An off-centre donor in a parabolic dot

The confinement has ω_x = 2, ω_y = 2 and ω_z = 2. In effective atomic units and without spin, H = ½p² + 2x² + 2y² + 2(z − 0.5)² − 1/r. Enclose E, the lowest level with L_z = m = 2, in the 3D continuum.

Bounds, including intermediate ones, are rounded outwards (lower ones down, upper ones up). Gaps and percentages come from the printed numbers.

Expanded, H = H₀ − 1/r with H₀ = ½p² + 2ρ² + 2z² − 2z + 0.5, where ρ² = x² + y². Its transverse frequency is 2. Its spectrum in the sector starts at E₀ = 3·2 + 0.5·2 = 7.

Dropping the harmonic terms leaves the Coulomb level n = 3, so E ≥ −1/18. The tangent 2ρ² ≥ 3.9191 − 1.92/ρ² turns |m| = 2 into 0.4 and n into 1.4, so dropping the well in z, E ≥ 3.6639. Giving 0.06p² to the attraction puts its level n = 3 at −(1/18)/0.12. Then H₀ − 0.06p² starts at 7·√0.88 ≥ 6.5665. Together, E ≥ 6.1035. From above, the trial function r² e^(−λr) with nℓ = 3d has ⟨H⟩ = 0.5λ² − (1/3)λ + 0.5 + 28/λ², and λ = 2.8 gives E ≤ 7.0581.

To prove E ≥ ε, show that H − ε has no negative eigenvalue. For a share t of the kinetic energy, write H − ε = [t(p² + λ²)/2 − 1/r] + W. The bracket is diagonal in the Sturmians, which are Coulomb functions with the common exponent λ and ⟨1/r⟩ = 1. Its entries are tλn − 1, with n = radial nodes + ℓ + 1, so only the first few are negative. If W ≥ 0, then W ≥ WP(PWP)⁻¹PW for any projector P (Aronszajn), and with P on a few Sturmians that leaves a finite matrix. For one function φ, with w = ⟨s, Wφ⟩ on each Sturmian s, the determinant changes sign, so that one negative eigenvalue is lifted, if ⟨φ, Wφ⟩ + Σw²/(tλn − 1) < 0. Sturmians left out of a table have w = 0.

Take t = 0.1032, λ = 3 and ε = 6.164. Then H₀ − 0.0516p² starts at 7·√0.8968 ≥ 6.6289. That is at least ε + tλ²/2 = 6.6284, so W ≥ 0. For the single Sturmian φ with nℓ = 3d,
  Wφ = [8.0712/r − 10.164 + 2ρ² + 2z² − 2z]φ.
The table has each operator's element between s and φ at λ = 1. By scaling, w is their sum with the weights −10.164/3 = −3.388, 2/3³ ≈ 0.074074, 2/3³ ≈ 0.074074 and −2/3² ≈ −0.22222, plus 8.0712 for s = φ.
s (nℓ) | overlap | ρ² | z² | z | w | tλn − 1 | w²/(tλn − 1)
3d | 3 | 36 | 6 | 0 | 1.0183 | −0.0712 | −14.564
4d | −√6/2 | −18√6 | −3√6 | 0 | 0.33912 | 0.2384 | 0.48239
4f | 0 | 0 | 0 | 2√6 | −1.0887 | 0.2384 | 4.9718
5d | 0 | 36√21/7 | 6√21/7 | 0 | 2.0367 | 0.548 | 7.5696
5f | 0 | 0 | 0 | −√3 | 0.38490 | 0.548 | 0.27034
5g | 0 | −30√7/7 | 30√7/7 | 0 | 0 | 0.548 | 0
6d | 0 | −9√14/7 | −3√14/14 | 0 | −0.41574 | 0.8576 | 0.20154
6g | 0 | 3√70/7 | −3√70/7 | 0 | 0 | 0.8576 | 0
The last column and ⟨φ, Wφ⟩ = 1.0183 add up to −0.050 < 0. That lifts the bracket's only negative entry, so E ≥ 6.164.

Now P takes all Sturmians with n ≤ N. The upper bound is Rayleigh–Ritz's in the same shells, with its own λ, and both are checked in interval arithmetic.
N | functions | λ | t | lower | upper | gap/binding | seconds, given λ
3 | 1 | 3 | 0.1032 | 6.164 | 7.06 | 1.1 | 0.03
4 | 3 | 4 | 0.0712 | 6.176 | 6.48 | 0.37 | 0.02
5 | 6 | 5 | 0.05093 | 6.182 | 6.30 | 0.15 | 0.02
7 | 15 | 5 | 0.05062 | 6.1877 | 6.1979 | 0.013 | 0.02
9 | 28 | 5 | 0.0506 | 6.18810 | 6.18896 | 0.0011 | 0.03
12 | 55 | 6 | 0.0377 | 6.188182 | 6.1882298 | 5.9e-5 | 0.05
16 | 105 | 6 | 0.03769 | 6.18822165 | 6.18822247 | 1.0e-6 | 0.1
The binding energy obeys 0.81177753 ≤ E₀ − E ≤ 0.81177835, and relative gaps use its lower end. The earlier lower bounds fall short of the best upper one by 769% (free atom), 311% (tangent), 10% (shared kinetic energy) and 3.0% (one-function projection). For a host like CdTe (mass 0.1, permittivity 10) the energy unit is 27.2 meV, so this level lies about 22.1 meV below E₀.

Keeping only the lowest angular momenta, at N = 12 and the same λ, with t searched afresh:
max ℓ | its weight in ψ at N = 16 (uncertified) | lower | upper
2 | 0.8119 | 6.095 | 6.64
3 | 0.1711 | 6.1854 | 6.250
4 | 0.0160 | 6.18807 | 6.1936
5 | 9.3e-4 | 6.188182 | 6.18854
6 | 3.8e-5 | 6.188182 | 6.188242

The best Ritz function's moments (uncertified), with the first trial's in brackets, are ⟨1/r⟩ ≈ 0.829 (0.933), ⟨ρ²⟩ ≈ 1.42 (1.53), ⟨z²⟩ ≈ 0.442 (0.255) and ⟨z⟩ ≈ 0.449 (0).

Other levels, bounded the same way:
sector | level | lower | upper | level − E ≥ | ≤
m = 0 | 1 | 1.43635 | 1.43636 | −4.75188 | −4.75186
m = 1 | 1 | 3.99150 | 3.99151 | −2.19673 | −2.19671

Varying a factor on the confining frequencies:
factor | E₀ | binding at least | at most
0.3 | 2.1 | 0.47310 | 0.47311
0.7 | 4.9 | 0.69518 | 0.69520
1 | 7 | 0.81177 | 0.81178
1.4 | 9.8 | 0.93361 | 0.93362